Cutting a C₂₂H₁₆ hydrocarbon with four hexagons into fragments: lower bounds in the Hubbard model

The molecule is C₂₂H₁₆, with the SMILES C=Cc1cccc2c1ccc1c(-c3ccccc3)cccc12. Its 22 carbons, numbered in that order, have one π orbital each, and the 25 bonds are 1–2–…–18, 19–20–21–22, 3–8, 7–22, 11–22, 12–19 and 13–18. The Hamiltonian is H = −t Σ hᵢⱼ + U Σ nᵢ↑nᵢ↓, where hᵢⱼ = Σσ (c†ᵢσ cⱼσ + h.c.) hops along a bond. Here t = 1 and U = 8, so energies are in units of t.

We bound E₀, the lowest energy of this finite lattice model with 22 π electrons, using interacting pieces of at most six atoms.

Bounds are rounded outwards (lower ones down, upper ones up). Gaps and percentages come from the printed numbers.

From above, the best determinant found, which breaks spin symmetry with |n↑ − n↓| up to 0.97, gives −6.118 and a matrix-product state of bond dimension 300 gives E₀ ≤ −7.980, with a hopping energy of −15.3. For a lower bound, put xᵢ = nᵢ − 1 and qᵢ = xᵢ²/2. Since Σxᵢ = 0, the on-site terms equal 8Σqᵢ. If H is cut into pieces, E₀ is at least the sum of their lowest eigenvalues, each taken over all electron numbers N and spins S (Anderson's bound).

Start with the stars (an atom and its neighbours). A piece that lies inside a larger one is dropped. Each term is shared equally among those of the 21 pieces that contain it. Like pieces share a row.

piece | how many | N, S | energy ≥
−h₁₂ − (1/2)h₂₃ + 8q₁ + 4q₂ + 2q₃ | 1 | 3, 1/2 | −0.7116
−(1/2)(h₂₃ + h₃₄ + h₃₈) + 4q₂ + 2(q₃ + q₈) + (8/3)q₄ | 1 | 4, 1 | −0.7138
−(1/2)(h₃₄ + h₄₅) + 2q₃ + (8/3)(q₄ + q₅) | 8 | 3, 1/2 | −0.5282
−(1/2)(h₃₈ + h₇₈ + h₈₉) + 2(q₃ + q₇ + q₈) + (8/3)q₉ | 5 | 4, 1 | −0.7844
−(1/2)(h₄₅ + h₅₆) + (8/3)(q₄ + q₅ + q₆) | 5 | 3, 1/2 | −0.4988
−(1/2)(h₁₂,₁₃ + h₁₃,₁₄ + h₁₃,₁₈) + 2(q₁₂ + q₁₃) + (8/3)(q₁₄ + q₁₈) | 1 | 4, 1 | −0.7546

So E₀ ≥ −0.7116 − 0.7138 − 8×0.5282 − 5×0.7844 − 5×0.4988 − 0.7546 = −12.8216. The pieces' ground states disagree: ⟨h₆₇⟩ is 0.78 in {6, 7, 8, 22} but 1.03 in {5, 6, 7} (the symmetry-averaged trial state has 0.59), and ⟨q₃⟩ is 0.020 in {1, 2, 3} but 0.102 in {2, 3, 4, 8} (the trial state has 0.048). Moving a little of a term to the piece where it contributes the higher energy raises the sum.

The next table tunes the shares, then adds a free-electron piece that spans the whole graph (its minimum is −Σ|one-electron levels|), and then lets overlapping pieces trade terms Sᵢ·Sⱼ, xᵢxⱼ and longer hops that cancel in the sum. A linking piece is a bond that those rings miss, with its neighbours if that makes at most six.

pieces | how many | atoms in each | equal | tuned | free piece | trades | gap/hopping energy | seconds
bonds | 25 | 2 | −22.92 | −22.61 | −20.39 | −20.39 | 81% | 6.3
stars | 21 | 3–4 | −12.83 | −10.12 | −10.12 | −10.02 | 13% | 11
connected triples | 35 | 3 | −14.19 | −11.83 | −11.83 | −11.79 | 25% | 14
hexagons with linking pieces | 6 | 5–6 | −10.50 | −9.73 | −9.73 | −9.63 | 11% | 35
connected sets of four | 58 | 4 | −13.87 | −9.65 | −9.65 | −9.37 | 9.1% | 94
bonds with all their neighbours | 24 | 4–6 | −12.24 | −9.21 | −9.21 | −8.96 | 6.4% | 98

For the bonds with all their neighbours, the three steps remove 71%, 0% and 6% of the equal shares' gap. The connected sets of four end above the hexagons with linking pieces, although the latter have up to six atoms.

Here is a whole certificate on the hexagons with linking pieces, with the shares from the column “tuned” rounded. A piece's slack is its mean in the trial state less its bound.

piece | copies | N, S | energy ≥ | slack
−(h₁₂ + h₂₃) − 0.5h₃₄ − 0.8h₃₈ + 8(q₁ + q₂) + 8.2q₃ − 0.1q₄ + 1.9q₈ | 1 | 4, 0 or 6, 0 | −1.253 | 0.193
−0.5h₃₄ − 0.2h₃₈ − (h₄₅ + h₅₆ + h₆₇) − 0.3h₇₈ − 0.2q₃ + 8.1q₄ + 8(q₅ + q₆) + 2.7q₇ + 1.9q₈ | 1 | 6, 0 | −1.618 | 0.258
−0.7(h₇₈ + h₁₁,₂₂) − (h₇,₂₂ + h₈₉ + h₉,₁₀ + h₁₀,₁₁) + 5.3(q₇ + q₂₂) + 4.2q₈ + 8(q₉ + q₁₀) + 4.4q₁₁ | 1 | 6, 0 | −2.313 | 0.756
−0.9h₁₁,₁₂ − h₁₂,₁₃ − 0.5(h₁₂,₁₉ + h₁₃,₁₄ + h₁₃,₁₈) + 2.2q₁₁ + 8.2q₁₂ + 8.4q₁₃ + 0.6(q₁₄ + q₁₈) − 0.1q₁₉ | 1 | 5, 1/2 or 7, 1/2 | −1.245 | 0.323
−0.1h₁₁,₁₂ − 0.3h₁₁,₂₂ − 0.5h₁₂,₁₉ − (h₁₉,₂₀ + h₂₀,₂₁ + h₂₁,₂₂) + 1.4q₁₁ − 0.2q₁₂ + 8.1q₁₉ + 8(q₂₀ + q₂₁) + 2.7q₂₂ | 1 | 6, 0 | −1.537 | 0.207
−0.5(h₁₃,₁₄ + h₁₃,₁₈) − (h₁₄,₁₅ + h₁₅,₁₆ + h₁₆,₁₇ + h₁₇,₁₈) − 0.4q₁₃ + 7.4(q₁₄ + q₁₈) + 8(q₁₅ + q₁₆ + q₁₇) | 1 | 6, 0 | −1.792 | 0.040

So E₀ ≥ −1.253 − 1.618 − 2.313 − 1.245 − 1.537 − 1.792 = −9.758. The slacks add up to 1.777, which is this certificate's gap up to rounding, and 43% of that lies in the piece on {7, 8, 9, 10, 11, 22}. The best entry in the table of all the cuts gives −8.96 ≤ E₀ ≤ −7.980.